Ising ring of four spins with a uniform cavity mode

With Pauli matrices X, Y, Z, and no cut-off on the quanta, whose energy is the unit,
H = h + a†a + gV(a + a†), g = 0.4,
h = 0.25(Z₁ + Z₂ + Z₃ + Z₄) − 0.5(Z₁Z₂ + Z₁Z₄ + Z₂Z₃ + Z₃Z₄),
V = X₁ + X₂ + X₃ + X₄.
Enclose the lowest energy E.

Bounds, which may include a small safety margin, are rounded outwards (lower ones down, upper ones up). Gaps come from the printed numbers.

h has the lowest level −3.000. With |A|² = A†A, dropping |a + gV|² leaves h − 0.16V² ≥ −3.917, where
V² = 4 + 2(X₁X₂ + X₁X₃ + X₁X₄ + X₂X₃ + X₂X₄ + X₃X₄).
The bound ignores the commutators
C = [h, V] = 0.5i(Y₁ + Y₂ + Y₃ + Y₄) − i(Y₁Z₂ + Z₁Y₂ + Y₁Z₄ + Z₁Y₄ + Y₂Z₃ + Z₂Y₃ + Y₃Z₄ + Z₃Y₄),
D = [V, C] = −Z₁ − Z₂ − Z₃ − Z₄ − 4(Y₁Y₂ − Z₁Z₂ + Y₁Y₄ − Z₁Z₄ + Y₂Y₃ − Z₂Z₃ + Y₃Y₄ − Z₃Z₄),
C†C = 9 − 2(Z₁ + Z₂ + Z₃ + Z₄) + 2(X₁X₂ + X₁X₄ + X₂X₃ + X₃X₄) + 0.5(Y₁Y₂ + Y₁Y₄ + Y₂Y₃ + Y₃Y₄) + 4.5(Y₁Y₃ + Y₂Y₄) + 4(Z₁Z₃ + Z₂Z₄) − Y₁Y₂Z₃ − Z₁Y₂Y₃ − Y₁Y₂Z₄ − Y₁Z₂Y₄ − Y₁Z₃Y₄ − Z₁Y₃Y₄ − Y₂Y₃Z₄ − Z₂Y₃Y₄ − 2(Y₁Z₂Y₃ + Z₁Y₂Y₄ + Y₁Y₃Z₄ + Y₂Z₃Y₄) + 2(Y₁Y₂Z₃Z₄ + Y₁Z₂Z₃Y₄ + Z₁Y₂Y₃Z₄ + Z₁Z₂Y₃Y₄) + 4(Y₁Z₂Y₃Z₄ + Z₁Y₂Z₃Y₄).

Eigenstates have ⟨[H, Va]⟩ = ⟨(C − V)a − gV²⟩ = 0. Adding cg times this and its adjoint turns the square into |a + g(1 − c)V − gcC|², and leaves h − g²[(1 + c²)V² − c(1 − c)D + c²C†C]. Its lowest level, a lower bound on E for any c, is at least −3.567 at c = 0.15, −3.522 at 0.2, −3.512 at 0.25, −3.536 at 0.3 and −4.059 at 0.4 (near the best of eleven values tried, 10 ms in all). For c = 0.25 the operator is
h − 0.17V² + 0.03D − 0.01C†C = −0.77 + 0.24(Z₁ + Z₂ + Z₃ + Z₄) − 0.36(X₁X₂ + X₁X₄ + X₂X₃ + X₃X₄) − 0.125(Y₁Y₂ + Y₁Y₄ + Y₂Y₃ + Y₃Y₄) − 0.38(Z₁Z₂ + Z₁Z₄ + Z₂Z₃ + Z₃Z₄) − 0.34(X₁X₃ + X₂X₄) − 0.045(Y₁Y₃ + Y₂Y₄) − 0.04(Z₁Z₃ + Z₂Z₄) + 0.01(Y₁Y₂Z₃ + Z₁Y₂Y₃ + Y₁Y₂Z₄ + Y₁Z₂Y₄ + Y₁Z₃Y₄ + Z₁Y₃Y₄ + Y₂Y₃Z₄ + Z₂Y₃Y₄) + 0.02(Y₁Z₂Y₃ + Z₁Y₂Y₄ + Y₁Y₃Z₄ + Y₂Z₃Y₄) − 0.02(Y₁Y₂Z₃Z₄ + Y₁Z₂Z₃Y₄ + Z₁Y₂Y₃Z₄ + Z₁Z₂Y₃Y₄) − 0.04(Y₁Z₂Y₃Z₄ + Z₁Y₂Z₃Y₄).

The adiabatic bound works with the coordinate q = (a + a†)/2 instead. The zero-point energy of an oscillator of frequency κ gives a†a ≥ (1 − κ²)q² − (1 − κ)/2, and what is left can be minimized at each q. The lowest level of h + 0.8qV is concave in q, so it lies above its chords, and its slope is at most 3.2 in size. At q = 0, ±0.25, …, ±2 it is at least −3.001, −3.065, −3.259, −3.586, −4.045, −4.619, −5.275, −5.98, −6.716. With κ = 0.15 the worst piece is −1.339 − 2.624q + 0.9775q² − 0.425, at q ≈ 1.342, so E ≥ −3.525. A finer and wider grid gives −3.519 at κ = 0.15, and a coherent state at q = 1.25 gives E ≤ −3.056.

Ritz gives −3.187 with 1 quantum, −3.255 with 2, −3.315 with 4 and −3.33487 with 8. From below, E ≥ x if every 16×16 pivot Fₙ = h + n − x − (n + 1)g²VFₙ₊₁⁻¹V is positive, where a completed square shows Fₙ ≥ n/2 for large n. With that and Ritz at 23 quanta, E is in [−3.3351328, −3.3351327] (50 ms). Relative to the shift from h's level (≈ 0.335) the gaps are 174% (square), 53% (commutator) and 55% (adiabatic).

uncertified means | h | V² | D | C†C
lowest level at c = 0 | −2.60 | 8.24 | 21.45 | 15.10
at c = 0.25 | −2.56 | 8.42 | 20.85 | 14.18
Ritz state, with ⟨a†a⟩ ≈ 0.59 | −2.34 | 7.74 | 16.82 | 22.67

As g varies, with the lower bounds on the left:
g | square | commutator (c) | adiabatic (κ) | E | coherent state
0.1 | −3.041 | −3.020 (0.2) | −3.021 (0.96) | [−3.012, −3.011] | −2.999
0.2 | −3.173 | −3.085 (0.2) | −3.076 (0.85) | [−3.050, −3.049] | −2.999
0.3 | −3.432 | −3.218 (0.2) | −3.199 (0.65) | [−3.130, −3.129] | −2.999
0.4 | −3.917 | −3.512 (0.25) | −3.519 (0.15) | [−3.336, −3.335] | −3.056
0.6 | −6.276 | −5.996 (0.1) | −6.401 (0.05) | [−5.922, −5.921] | −5.910
0.8 | −10.497 | −10.357 (0.05) | −10.820 (0) | [−10.322, −10.321] | −10.315